A one-dimensional cluster A₂B with contact forces

The real line holds two bosons A of mass 1 and one particle B of mass 9. H = Σpᵢ²/2mᵢ + Σgᵢⱼδ(xᵢ − xⱼ) over three pairs (ħ = 1), where g(AA) = 2 and g(AB) = −3. Is A₂B stable, and where is the bottom E of its spectrum?

Decimal bounds, including those on the margin of stability, are rounded outwards (lower ones down, upper ones up). Percentages come from the printed bounds.

A pair of reduced mass μ has the cusp exp(−κ|x|), with κ = −μg: κ(AA) = −2 × 1/2 = −1 and κ(AB) = 3 × 9/10 = 27/10. So AB is bound at −½ × 27/10 × 3 = −81/20.

Hall–Post: the internal kinetic energy is the sum of the pairs' relative ones with weights (mᵢ + mⱼ)/11, and each weight divides that pair's energy. Dropping the AA repulsion leaves E ≥ −2 × (81/20)/(10/11) = −891/100 = −8.9100.

Barta: E is at least the least Hψ/ψ of any positive ψ. The product ψ of the three cusps cancels every δ, and decays in each gap at the rate a = Σκ of the pairs spanning it. With vᵢ = −∂ᵢ ln ψ/mᵢ, the two orderings up to reflection have
ordering | a | v | Hψ/ψ = −Σ½mv² | probability
AAB | 17/10, 27/5 | −17/10, −37/10, 3/5 | −289/200 − 1369/200 − 81/50 = −991/100 | 17/44
ABA | 17/10, 17/10 | −17/10, 0, 17/10 | −289/200 − 289/200 = −289/100 | 27/44
The least value, in AAB, proves E ≥ −991/100 = −9.9100. The probabilities go as 1/Πa, halved for ABA with no separate mirror image, and averaging gives E ≤ −493/88 ≤ −5.6022.

The v need not be a gradient. Squaring ∂ᵢ + mᵢvᵢ proves E ≥ −max Σ½mv² whenever the separation speeds of two neighbours, before and after their exchange, add up to at least −2g: −4 for AA and 6 for AB. The optimum rounds to this, with v reversed and negated in mirror images.
ordering | v | Σ½mv²
AAB | −1.06, −3.06, 0.46 | 6.1958
ABA | −2.48, 0, 2.48 | 6.1504
In AAB, for instance, AA has 2 × (−2) = −4 and AB has 3.52 + 2.48 = 6 with ABA. Hence E ≥ −6.1958.

For an upper bound, let the rate in a gap depend freely on the two groups that it separates: a = 2 for A–AB and 5 for B–A₂.
ordering | probability | v | Σ½mv² | contacts Σga
AAB | 0.4444 | −2, −3, 5/9 | 7.889 | 4 − 15 = −11
ABA | 0.5556 | −2, 0, 2 | 4.000 | −6 − 6 = −12
The unrounded entries give E ≤ −5.8271, and sums of 3, 8 and 24 such functions, with identical particles told apart and then symmetrized, give −5.9146, −5.9371 and −5.9418 (0.74 s).

Against E ≤ −5.9418, relative gaps are 50% for Hall–Post, 67% for Barta and 3.9% for the unrounded v, whose bound is −6.1753 (6 ms). Dropping the AA repulsion lowers that to −8.121. Uncertified, the optimum's multipliers (and the trial state) give probability 0.453 (0.519) to ABA and 0.547 (0.481) to AAB, while ⟨δ⟩ is 0.58 (0.81) for AA and 2.25 (2.25) for AB.

Thresholds are −81/20 for A + AB and 0 for B + A₂. So A₂B is stable, by at least 1.8918 and at most 2.1253, against A + AB.